Ground state of 3 logarithmic charges on the interval (−1, 1) beside 3 fixed charges

3 classical unit charges move on the interval (−1, 1), with the pair energy −ln|x − x′|. Each also has the energy U(x) = −(3/2) ln|x + 1| − 5 ln|x| − 3 ln|x − 1|, from a charge 3/2 fixed at −1, a charge 5 fixed at 0 and a charge 3 fixed at 1. Find the lowest energy E₀, and how many charges lie on each side of 0.

Bounds, including the cost of any other n, are rounded outwards (lower ones down, upper ones up). Gaps come from the printed bounds.

With the order fixed, and the number n of charges left of 0, every term is convex, so the energy lies above its tangent plane and a stationary point is that sector's minimum. Following Stieltjes, let y = Π(x − x_i). The force on x_i from the other mobile charges is y″/(2y′), and must equal U′ = −(3/2)/(x + 1) − 5/x − 3/(x − 1). So (x³ − x)y″ + (19x² + 3x − 10)y′ vanishes at all 3 zeros of y, and is a multiple of y. The leading power fixes the factor as 63x + λ, with λ still free.

Moving 63xy to the left leaves a tridiagonal eigenvalue problem for λ:
1 ↦ −63x
x ↦ −44x² + 3x − 10
x² ↦ −23x³ + 6x² − 22x
x³ ↦ 9x³ − 36x²
The leading minors of λ minus this matrix, by the three-term recursion, are
λ
λ² − 3λ − 630
λ³ − 9λ² − 1580λ + 3780
λ⁴ − 18λ³ − 2327λ² + 20484λ + 487620

The last has 4 real roots. Each gives a y with a different n, as isolating its zeros in interval arithmetic shows, so every sector is covered. Σx and E use the unrounded zeros.
λ | Σx | zeros | n | E, at least
−42.182 | −2.225 | −0.91, −0.762, −0.554 | 3 | 11.3102
−11.321 | −0.884 | −0.884, −0.685, 0.686 | 2 | 9.430471
19.717 | 0.466 | −0.833, 0.538, 0.761 | 1 | 12.0801
51.786 | 1.86 | 0.426, 0.629, 0.805 | 0 | 19.3655
Each sector attains its E, so 9.430471 ≤ E₀ ≤ 9.430472, with n = 2. Any other n costs at least 1.8 more. For n = 2, y ≈ x³ + 0.8835x² − 0.4704x − 0.4155.

Cluster bounds, for comparison. Averaging over all subsets of m charges, E is 6/(m(m − 1)) times the mean energy of a subset in the weaker field tU, with t = (m − 1)/2. The same equation gives a subset's minimum. The last column is the gap per pair, relative to the unit coupling.
m | t | best positions | minimum | factor | lower bound | gap
2 | 1/2 | −0.833, 0.685 | 2.76009 | 3 | 8.280 | 38%